Zero-point energy of ²⁰⁸Pb²⁸Si from local energies

The ³Σ⁻ state of ²⁰⁸Pb²⁸Si, not rotating and with electron spin ignored, is modelled in cm⁻¹ on the whole line by

H = −0.9844 d²/dx² + V, V = 25430y² + 1000y³ + 1200y⁴, y = 1 − e⁻ˣ < 1.

Here x = 1.2(r − 2.592) for a bond length r in Å, and the reduced mass 24.66 u gives the kinetic coefficient K = 0.9844. V was fitted to CCSD(T)/def2-TZVPP energies from 2.35 to 2.98 Å (rms error 0.6 cm⁻¹ about its unrounded minimum) and made to keep a single well outside that range; the rounded numbers define H.

Enclose the lowest eigenvalue E₀, and test the spectroscopic formulas for ²⁰⁸Pb²⁸Si against it. All claims are about this model, not about experiment.

Bounds, including any figure marked "at least", are rounded outwards (lower ones down, upper ones up). Slacks and percentages come from the printed numbers.

Expanding, V = 25430(x² − 0.9607x³ + 0.5715x⁴ + …). Perturbation theory then gives levels Y₀₀ + ωₑ(v + ½) − ωₑxₑ(v + ½)², with ωₑ = 2√(0.9844·25430) = 316.4382531, ωₑxₑ = 0.8595106 and Dunham's constant Y₀₀ = 0.0122478.

A Morse curve D(y − η)² has levels (2v + 1)√(KD)(1 − η) − K(v + ½)². With D = 25232 and η = −9×10⁻⁵, V minus that curve is about −0.0002044 − 4.542y + 198y² + 1000y³ + 1200y⁴, which is at least −0.025 (lowest at y = 0.011). So

E₀ ≥ √(0.9844·25232)·1.00009 − 0.9844/4 − 0.025 ≥ 157.34.

For A = d/dx + W(y), H = K A†A + U with U = V − KW² + K(1 − y)dW/dy, so E₀ ≥ min U. A linear W repeats the Morse comparison. A term wy² in W would cancel the 1000y³ at w ≈ 3.16, and keeps U bounded below for |w| < √(1200/0.9844) = 34.9. Take

W = −0.48035 + 160.74y + 3.16y²,
U ≈ 158.0053 + 0.002872y − 7.518y² − 0.02912y³ + 1190y⁴.

U has minima 157.9933 at y = −0.056 and 157.9936 at y = 0.056, so E₀ ≥ 157.993. That removes 97% of the Morse bound's slack. It is still 0.023 under the best upper bound below, 158.0164262. In an uncertified grid solution the discarded K⟨A†A⟩ accounts for under 10⁻⁵ cm⁻¹, and the rest is the mean of U above the bound.

From above, take φ = exp(−160.33x − 160.8e⁻ˣ). Integrating by parts, 321.6⟨yⁿ⁺¹⟩ = (0.94 − n)⟨yⁿ⟩ + n⟨yⁿ⁻¹⟩, so ⟨y⟩ = 0.002923, ⟨y²⟩ = 0.0031089074, ⟨y³⟩ = 7.930×10⁻⁶ and ⟨y⁴⟩ = 2.8950×10⁻⁵. The kinetic energy is 0.9844·160.33/2, and

E₀ ≤ ⟨H⟩ ≈ 78.914426 + 79.059516 + 0.007930 + 0.034740, at most 158.01662.

The local energy Hφ/φ ≈ 158.074 − 9.497y − 23.28y² + 1000y³ + 1200y⁴ has variance σ² = 0.17520. Also V ≥ 25200y², which puts E₁ above 470.2. Temple's inequality, E₀ ≥ ⟨H⟩ − σ²/(E₁ − ⟨H⟩), then lowers ⟨H⟩ by 0.17520/(470.2 − 158.01662) ≈ 0.000561, to E₀ ≥ 158.01605.

Now multiply φ by a polynomial F(y). Any positive ψ gives Barta's bound E₀ ≥ min Hψ/ψ, which is the factorization with W = −ψ′/ψ; a linear program chooses F for it. Temple's bound uses the F of lowest energy (Ritz's). Each slack is the distance below 158.0164262, relative to the anharmonic shift |E₀ − ωₑ/2| = 0.203.

degree ≤ | Barta | slack | Temple | slack | Ritz (upper) | time
0 | 93.77 | 31600% | 158.01605 | 0.19% | 158.01662 | 200 ms
2 | 157.53 | 240% | 158.01606 | 0.18% | 158.01661 | 400 ms
4 | 157.974 | 21% | 158.0164258 | 0.00020% | 158.0164263 | 500 ms
6 | 158.0151 | 0.65% | 158.0164261 | 4.9×10⁻⁵% | 158.0164262 | 800 ms
8 | 158.016411 | 0.0075% | 158.0164261 | 4.9×10⁻⁵% | 158.0164262 | 1.4 s

Barta's certificate for degree ≤ 6 is F = 1 + 0.0105y + 0.03022y² − 1.026y³ − 1.733y⁴ − 1.205y⁵ + 3y⁶. Its local energy dips to 158.01517 at y = −0.108, 158.01515 at y = −0.008, 158.01514 at y = 0.086 and 2325 at y = 1.000, while φ has an rms width of 0.056 in y. Sturm's theorem shows that neither F nor (H − 158.0151)(Fφ)/φ has a root with y ≤ 1.

Barta's bound passes Temple's for φ alone at degree 8. For ²⁰⁸Pb²⁸Si the best enclosure is 158.0164261 ≤ E₀ ≤ 158.0164262 cm⁻¹. Hence ωₑ/2 = 158.219 is too high by at least 0.20, ωₑ/2 − ωₑxₑ/4 = 158.0042 is too low by at least 0.012 and ωₑ/2 − ωₑxₑ/4 + Y₀₀ = 158.0164967 is too high by at least 7.0×10⁻⁵.

Gaps and ratios use the printed bounds unless stated. Intermediate decimals and uncertified values are each rounded from full precision. The final lower bound is the table's at degree 6, and the worked certificates are lower rungs.